Bounds on the magnetization curve of the spin-1/2 Heisenberg antiferromagnet on the simplex-decorated kagome lattice, J = (1, 2/3, 1/3, 1/3)

Spins 1/2 sit on the infinite kagome lattice with every site replaced by a fully connected group of sites, one for each of its bonds. Its 2D cell has twelve sites (A1 to A12), and A6(−1,1) is A6 shifted by (−1,1) cells. Each cell's 24 bonds form four symmetry classes:
class 1, J₁ = 1: A1–A3, A2–A5, A4–A8, A6–A12, A7–A10, A9–A11 (making dimers)
class 2, J₂ = 2/3: A1–A5, A2–A3, A4–A6, A7–A9, A8–A12, A10–A11 (making dimers)
class 3, J₃ = 1/3: A1–A2, A3–A5, A4–A12, A6–A8, A7–A11, A9–A10 (making dimers)
class 4, J₄ = 1/3: A1–A7, A2–A6(−1,1), A3–A4, A5–A9(0,1), A8–A10, A11–A12(−1,0) (making dimers)
H = Σ J Sᵢ·Sⱼ − h Σ Sᶻᵢ counts each bond once, with ħ = 1. Bound the ground-state energy per site e at every h ≥ 0, and the field h* at which all spins become polarized.

Decimal bounds and ranges are rounded outwards (lower ends down, upper ends up). Gaps come from the rounded bounds.

Let c₁, c₂, c₃, c₄ be the mean of ⟨S·S⟩ over each class, and m that of ⟨Sᶻ⟩. Then e = (1/2)c₁ + (1/3)c₂ + (1/6)c₃ + (1/6)c₄ − hm. A piece with total spin T has Tᶻ ≤ T, so any rising line under its levels, plotted against T, is an operator inequality in Tᶻ. Averaged over the piece's symmetry copies, it holds for these means in any state. S₁, S₂, … are a piece's spins as listed, and a sum of spins shares its letter with its quantum number.

The bond A1–A3 has levels −3/4, 1/4 at T = 0, 1, so c₁ ≥ max[−3/4, 2m − 3/4].
The bond A1–A5 likewise gives c₂ ≥ max[−3/4, 2m − 3/4].
The bond A1–A2 likewise gives c₃ ≥ max[−3/4, 2m − 3/4].
The bond A1–A7 likewise gives c₄ ≥ max[−3/4, 2m − 3/4].
(a) On the triangle {A1, A2, A5}, T = S₁+S₂+S₃ gives S₁·S₂ + S₁·S₃ + S₂·S₃ = (1/2)T(T+1) − 9/8. Its lowest level for each T is −3/4, 3/4 at T = 1/2, 3/2, and Tᶻ averages to 3m. So
  c₁ + c₂ + c₃ ≥ max[−3/4, (9/2)m − 3/2].
(b) On the three-arm star {A1, A3, A5, A7}, K = S₂+S₃+S₄ and T = S₁+K give S₁·K = (1/2)T(T+1) − (1/2)K(K+1) − 3/8. Its lowest level for each T is −3/4, −5/4, 3/4 at T = 0, 1, 2, and Tᶻ averages to 4m. So
  c₁ + c₂ + c₄ ≥ max[−5/4, 8m − 13/4].
(c) On the square {A1, A2, A3, A5} (opposite corners first), K = S₁+S₂, L = S₃+S₄ and T = K+L give K·L = (1/2)T(T+1) − (1/2)L(L+1) − (1/2)K(K+1). Its lowest level for each T is −2, −1, 1 at T = 0, 1, 2, and Tᶻ averages to 4m. So
  2c₁ + 2c₂ ≥ max[−2, 4m − 2, 8m − 3].

Minimizing e under these, with c₁ ≤ 1/4, c₂ ≤ 1/4, c₃ ≤ 1/4, c₄ ≤ 1/4 and |m| ≤ 1/2, gives a broken line:
h | optimal c₁, c₂, c₃, c₄ | optimal m | e ≥
0 to 1/3 | −3/4, 1/4, −1/4, −3/4 | 0 | −11/24
1/3 to 1 | −1/2, −1/4, 0, −1/2 | 1/8 | −5/12 − (1/8)h
1 to 7/4 | −5/12, −1/4, −1/12, −5/12 | 1/6 | −3/8 − (1/6)h
7/4 to 25/12 | −1/4, −1/4, 1/8, −1/4 | 1/4 | −11/48 − (1/4)h
above 25/12 | 1/4, 1/4, 1/4, 1/4 | 1/2 | 7/24 − (1/2)h
As e is concave in h, and its slope is at least −1/2, only the corners need proof, each by a positive combination of the inequalities:
  h = 0: e = (1/6)c₁ + (1/6)(c₁ + c₂ + c₃) + (1/6)(c₁ + c₂ + c₄) ≥ −1/8 − 1/8 − 5/24 = −11/24
  h = 1/3: e = (1/6)(c₁ − 2m) + (1/6)(c₁ + c₂ + c₃) + (1/6)(c₁ + c₂ + c₄) ≥ −1/8 − 1/8 − 5/24 = −11/24
  h = 1: e = (1/6)(c₁ − 2m) + (1/6)(c₄ − 2m) + (1/6)(c₁ + c₂ + c₃) + (1/6)(c₁ + c₂ − 2m) ≥ −1/8 − 1/8 − 1/8 − 1/6 = −13/24
  h = 7/4: e = (1/6)(c₁ − 2m) + (1/6)(c₄ − 2m) + (1/12)(2c₁ + 2c₂ + 2c₃ − 9m) + (1/6)(c₁ + c₂ − 2m) ≥ −1/8 − 1/8 − 1/4 − 1/6 = −2/3
  h = 25/12: e = (1/3)(c₁ − 2m) + (1/6)(c₂ − 2m) + (1/6)(c₄ − 2m) + (1/12)(2c₁ + 2c₂ + 2c₃ − 9m) ≥ −1/4 − 1/8 − 1/8 − 1/4 = −3/4

Trial states give upper bounds. In the cone state the spins have azimuth 0° at A1, 0° at A2, 180° at A3, 0° at A4, 180° at A5, 180° at A6, 180° at A7, 180° at A8, 0° at A9, 0° at A10, 180° at A11, 0° at A12 in every cell, and one polar angle θ. So e ≤ −(5/24) sin²θ + (7/24) cos²θ − (1/2)h cos θ, which is least at cos θ = (1/2)h, up to 1.
State 1 has each class-1 bond at its lowest level with T = Tᶻ = 0: c₁ = −3/4, c₂ = 0, c₃ = 0, c₄ = 0 and m = 0, so e ≤ −3/8.
State 2 has all spins up: c₁ = 1/4, c₂ = 1/4, c₃ = 1/4, c₄ = 1/4 and m = 1/2, so e ≤ 7/24 − (1/2)h.

The pieces are added one at a time below. Gaps are relative to 0.375, the size of the trial energy at h = 0. The last column is what the inequalities allow once e is at most the trial energy, before that is rounded.
h | e ≥ from bonds | with (a) | with (b) | with (c) | e ≤ | gap | m over its saturated value
0 | −0.875 | −0.542 | −0.459 | −0.459 | −0.375 (state 1) | 22% | ≤ 0.34
0.5 | −0.875 | −0.542 | −0.487 | −0.480 | −0.375 (state 1) | 28% | ≤ 0.47
1 | −0.875 | −0.584 | −0.570 | −0.542 | −0.375 (state 1) | 45% | ≤ 0.70
1.5 | −0.875 | −0.653 | −0.653 | −0.625 | −0.489 (cone) | 36% | 0.05 to 0.90
2 | −0.875 | −0.737 | −0.737 | −0.730 | −0.708 (state 2) | 5.9% | 0.33 to 1.00

Above h = 25/12 the lower bound equals the polarized state's energy, so h* ≤ 25/12. The cone is lower than that state up to h = 2. So 2.000 ≤ h* ≤ 2.084.